Low levels of a power plus a logarithm, bounded by tangent power laws

In the continuum in three dimensions, H = −∇² + V(r) (ħ = 1, mass ½), with V(r) = √r + ln r. A level (n,ℓ) has n radial nodes and angular momentum ℓ. Bound (0,0), (0,1), (1,0), (0,2), (0,3), (2,0), (0,4), (2,1) and (3,0), with errors relative to each level's kinetic energy.

Bounds are rounded outwards (lower ones down, upper ones up). Errors and gaps come from the printed numbers.

Here V′ = 1/r + 0.5/√r is positive, and V″ = −1/r² − 0.25/r^(3/2). If V is a convex function of h(r), each tangent c + a h lies below V and bounds every level from below, by min–max. Concavity gives upper bounds. Any contact radius t is valid. The tables round the best t, and give the tangent's a and c, the level in the potential a h, and the bound that results. Errors are measured from the middle of the node count's intervals, in the last table.

For h = −1/r, rV″ + 2V′ = 1/r + 0.75/√r is positive, so V is convex in h. Then a = t + 0.5t^(3/2) and c = 1 + 1.5√t + ln(t). The Coulomb levels give E ≥ c − 0.25a²/N², with N = n + ℓ + 1. This is best where t³V′ = t² + 0.5t^(5/2) equals 2N².
level | N | t | a | c | level of a h | lower | error
(0,0) | 1 | 1.14 | 1.7486 | 2.7326 | −0.7644 | 1.968 | 44%
(0,1) | 2 | 2.1 | 3.6216 | 3.9156 | −0.8197 | 3.095 | 24%
(1,0) | 2 | 2.1 | 3.6216 | 3.9156 | −0.8197 | 3.095 | 67%
(0,2) | 3 | 3.1 | 5.829 | 4.7724 | −0.9438 | 3.828 | 16%
(0,3) | 4 | 4 | 8.000 | 5.386 | −1.000 | 4.38 | 13%
(2,0) | 3 | 3.1 | 5.829 | 4.772 | −0.944 | 3.82 | 75%
(0,4) | 5 | 4.9 | 10.323 | 5.910 | −1.066 | 4.84 | 10%
(2,1) | 4 | 4 | 8.000 | 5.386 | −1.000 | 4.38 | 58%
(3,0) | 4 | 4 | 8.000 | 5.386 | −1.000 | 4.38 | 79%

For h = r², rV″ − V′ = −2/r − 0.75/√r is negative, so V is concave in h. Then a = 0.5/t² + 0.25/t^(3/2) and c = −0.5 + 0.75√t + ln(t). The oscillator gives E ≤ c + M√a, with M = 4n + 2ℓ + 3. This is best where t³V′ = t² + 0.5t^(5/2) equals 0.5M².
level | M | t | a | c | level of a h | upper | error
(0,0) | 3 | 1.65 | 0.30161 | 0.9642 | 1.6476 | 2.612 | 37%
(0,1) | 5 | 2.6 | 0.133597 | 1.6649 | 1.8275 | 3.493 | 21%
(1,0) | 7 | 3.6 | 0.075181 | 2.2040 | 1.9193 | 4.124 | 43%
(0,2) | 7 | 3.6 | 0.075181 | 2.2040 | 1.9193 | 4.124 | 15%
(0,3) | 9 | 4.4 | 0.05291 | 2.555 | 2.070 | 4.63 | 12%
(2,0) | 11 | 5.3 | 0.03829 | 2.894 | 2.152 | 5.05 | 44%
(0,4) | 11 | 5.3 | 0.038289 | 2.8943 | 2.1524 | 5.047 | 9.1%
(2,1) | 13 | 6.1 | 0.03003 | 3.161 | 2.253 | 5.42 | 38%
(3,0) | 15 | 7 | 0.02370 | 3.430 | 2.309 | 5.74 | 44%

For h = ln r, rV″ + V′ = 0.25/√r is positive, so V is convex in h. Then a = 1 + 0.5√t and c = √t − 0.5√t ln(t). By scaling, E ≥ c + a[ε − ½ ln a], where ε is a node-count bound for −∇² + ln r.
level | ε | t | a | c | level of a h | lower | error
(0,0) | 1.0443 | 1.37 | 1.5852 | 0.9862 | 1.2903 | 2.276 | 5.1%
(0,1) | 1.6411 | 2.4 | 1.7746 | 0.8711 | 2.4034 | 3.274 | 3.4%
(1,0) | 1.8474 | 2.8 | 1.83666 | 0.8119 | 2.8347 | 3.646 | 8.1%
(0,2) | 2.0133 | 3.3 | 1.9083 | 0.7322 | 3.2254 | 3.957 | 2.6%
(0,3) | 2.2841 | 4.2 | 2.0247 | 0.5789 | 3.9105 | 4.489 | 2.1%
(2,0) | 2.2896 | 4.2 | 2.0247 | 0.5789 | 3.9216 | 4.500 | 9.4%
(0,4) | 2.4971 | 5.1 | 2.12916 | 0.4186 | 4.5122 | 4.930 | 1.8%
(2,1) | 2.4909 | 5 | 2.1180 | 0.4367 | 4.4810 | 4.917 | 8.3%
(3,0) | 2.5957 | 5.5 | 2.173 | 0.346 | 4.797 | 5.14 | 10%

For h = √r, rV″ + V′/2 = −0.5/r is negative, so V is concave in h. Then a = 2/√t + 1 and c = ln(t) − 2. By scaling, E ≤ c + ε a^(4/5), where ε is a node-count bound for −∇² + √r.
level | ε | t | a | c | level of a h | upper | error
(0,0) | 1.8334 | 1.46 | 2.6552 | −1.6216 | 4.0044 | 2.383 | 8.2%
(0,1) | 2.3005 | 2.4 | 2.2910 | −1.1245 | 4.4652 | 3.341 | 4.1%
(1,0) | 2.5507 | 3.1 | 2.13592 | −0.8686 | 4.6809 | 3.813 | 9.7%
(0,2) | 2.6576 | 3.4 | 2.08465 | −0.7762 | 4.7832 | 4.007 | 2.6%
(0,3) | 2.9545 | 4.3 | 1.9645 | −0.5414 | 5.0709 | 4.530 | 1.9%
(2,0) | 3.0512 | 4.6 | 1.9325 | −0.4739 | 5.1685 | 4.695 | 9.5%
(0,4) | 3.2124 | 5.1 | 1.8856 | −0.3708 | 5.3357 | 4.965 | 1.5%
(2,1) | 3.2859 | 5.4 | 1.86066 | −0.3136 | 5.3999 | 5.087 | 7.4%
(3,0) | 3.4522 | 6 | 1.8165 | −0.208 | 5.565 | 5.36 | 9.3%

A validated node count gives the true levels. They are shown with the gap between the best bounds above, the uncertified kinetic energy and mean radius, and the local power 1 + rV″/V′ there:
level | E between | envelope gap | ⟨T⟩ | ⟨r⟩ | power
(0,0) | 2.3172 and 2.3173 | 13% | 0.802 | 1.55 | 0.19
(0,1) | 3.3041 and 3.3042 | 7.5% | 0.890 | 2.52 | 0.22
(1,0) | 3.7219 and 3.7220 | 18% | 0.938 | 3.27 | 0.24
(0,2) | 3.9817 and 3.9818 | 5.2% | 0.959 | 3.45 | 0.24
(0,3) | 4.5101 and 4.5102 | 4.0% | 1.02 | 4.34 | 0.26
(2,0) | 4.5972 and 4.5973 | 19% | 1.03 | 4.87 | 0.26
(0,4) | 4.9493 and 4.9494 | 3.3% | 1.07 | 5.21 | 0.27
(2,1) | 5.0067 and 5.0068 | 16% | 1.08 | 5.71 | 0.27
(3,0) | 5.256 and 5.257 | 20% | 1.11 | 6.40 | 0.28

Of the eight steps between these levels in order of energy, the envelopes prove (0,0) < (0,1), (0,1) < (1,0), (1,0) < (0,2), (0,2) < (0,3), (2,0) < (0,4) and (2,1) < (3,0). Convexity in −1/r itself (Baumgartner–Grosse–Martin) puts (1,0) above (0,1) and (3,0) above (2,1), in fact by 0.42 and 0.25. Concavity in r² puts (1,0) below (0,2), in fact by 0.26.